How much do the electrons of Dy⁴¹⁺ repel?

Dy⁴¹⁺ (manganese-like dysprosium) has 25 electrons and a fixed nucleus, with H = Σᵢ(−½∇ᵢ² − 66/rᵢ) + W (continuum, nonrelativistic, atomic units), where W sums 1/rᵢⱼ over 300 pairs. Bound ⟨W⟩ and ⟨Σ1/rᵢ⟩ in an exact ground state, of energy E.

Bounds are rounded outwards (lower ones down, upper ones up). The gap and percentages come from the printed numbers.

The Hartree–Fock determinant [Ar] 3d⁷ ⁴F gives E ≤ −10438. So for any number t, a lower bound L on H + tW gives, in the ground state, t⟨W⟩ ≥ L − E ≥ L + 10438. Smearing the 25 electrons to Gaussians of width s lowers their repulsion, and their difference from a screening charge (charges q shaped like exp(−r²/a²)) has a positive Coulomb energy. Dropping that square gives Onsager's inequality W ≥ Σᵢu(rᵢ) − D, with u(r) = maxₛ[Σq erf(r/√(a² + s²))/r − 1/(√(2π)s)] and D = ΣΣqq′/√(π(a² + a′²)). That leaves independent electrons, whose lowest levels we add up. At t = 0, (q, a) = (1.6, 0.022), (5.2, 0.06), (8.4, 0.14), (9.8, 0.23) gives D ≤ 1834.84 (the unrounded sum of self-energies near 46.4, 180, 201, 167 and cross terms near 147, 107, 76.6, 324, 242, 345). At a few radii, with one term for each Gaussian and the smeared electron's self-energy last, adding the terms as rounded:

r | best s | u(r) | screened charge 66 − ru
0.01 | 0.015 | 65 + 94 + 67 + 48 − 27 = 247 | 63.5
0.02 | 0.017 | 55 + 91 + 67 + 48 − 23 = 238 | 61.2
0.05 | 0.027 | 30.6 + 74.6 + 63.9 + 47.0 − 14.8 = 201.3 | 55.9
0.1 | 0.043 | 15.9 + 49.1 + 55.9 + 44.5 − 9.3 = 156.1 | 50.4
0.2 | 0.074 | 8.0 + 25.9 + 38.9 + 37.2 − 5.4 = 104.6 | 45.1
0.5 | 0.21 | 3.20 + 10.39 + 16.71 + 19.15 − 1.90 = 47.55 | 42.2

Lower bounds on the filled levels of −½∇² − 66/r + u are 1s² −1944.82, 2s² −379.22, 2p⁶ −366.99, 3s² −136.98, 3p⁶ −131.58, 3d⁷ −121.73, so E ≥ −8765.57 − 1834.84 ≥ −10601. That gap, 163 or 1.6% of the upper bound's size, gets divided by t, so t can't be small, while a large t distorts the atom.

The ground state's kinetic energy is |E| (virial theorem), so rescaling it gives the sharper 2|E| − t⟨W⟩ ≤ 2√(|E||L|). As |E| − √(|E||L|) grows with |E| here, 10438 may stand for |E|. The table shows both versions.

t | L | ⟨W⟩, plain | ⟨W⟩, rescaled
−1 | −12342 | ≤ 1904 | ≤ 1825
−0.95 | −12250 | ≤ 1908 | ≤ 1832
−0.7 | −11793 | ≤ 1936 | ≤ 1877
−0.5 | −11440 | ≤ 2004 | ≤ 1959
−0.2 | −10929 | ≤ 2455 | ≤ 2427
0.2 | −10284 | ≥ 770 | ≥ 772
0.5 | −9828 | ≥ 1220 | ≥ 1238
0.7 | −9538 | ≥ 1285 | ≥ 1314
1 | −9124 | ≥ 1314 | ≥ 1358
1.5 | −8497 | ≥ 1294 | ≥ 1360
2 | −7976 | ≥ 1231 | ≥ 1313

At t = −1, the repulsion is gone, and L = −66²(2/2 + 8/8 + 15/18). Hence ⟨W⟩ ≤ 2(10438 − √(10438 × 12342))/(−1) ≤ 1825.

At t = 1.5, with u and D multiplied by 2.5, (q, a) = (1.8, 0.024), (6.2, 0.073), (8.4, 0.21), (8.5, 0.4) gives 2.5D ≤ 3366.54 (the unrounded sum of self-energies near 135, 525, 335, 180 and cross terms near 410, 202, 108, 661, 366, 446) and, per electron, the lower bounds 1s² −1696.12, 2s² −206.44, 2p⁶ −182.72, 3s² −27.89, 3p⁶ −20.32, 3d⁷ −7.22, so H + tW ≥ −5129.68 − 3366.54 ≥ −8497. Hence ⟨W⟩ ≥ 2(10438 − √(10438 × 8497))/1.5 ≥ 1360.

So 1360 ≤ ⟨W⟩ ≤ 1825, around the determinant's 1752. The width is 27% of that value and 2.9 times the energy gap, and rescaling removed 21% of the plain interval. The virial theorem also gives 66⟨Σ1/rᵢ⟩ = ⟨W⟩ + 2|E|, so ⟨Σ1/rᵢ⟩ is between (1360 + 20876)/66 ≥ 336.9 and (1825 + 21202)/66 ≤ 348.9. The determinant has 2 × 65.47 + 2 × 15.34 + 6 × 15.34 + 2 × 6.05 + 6 × 5.98 + 7 × 5.89 ≈ 342.9, subshell by subshell. The ratio of repulsion to nuclear attraction, ⟨W⟩/(⟨W⟩ + 2|E|), lies between 0.060 and 0.081.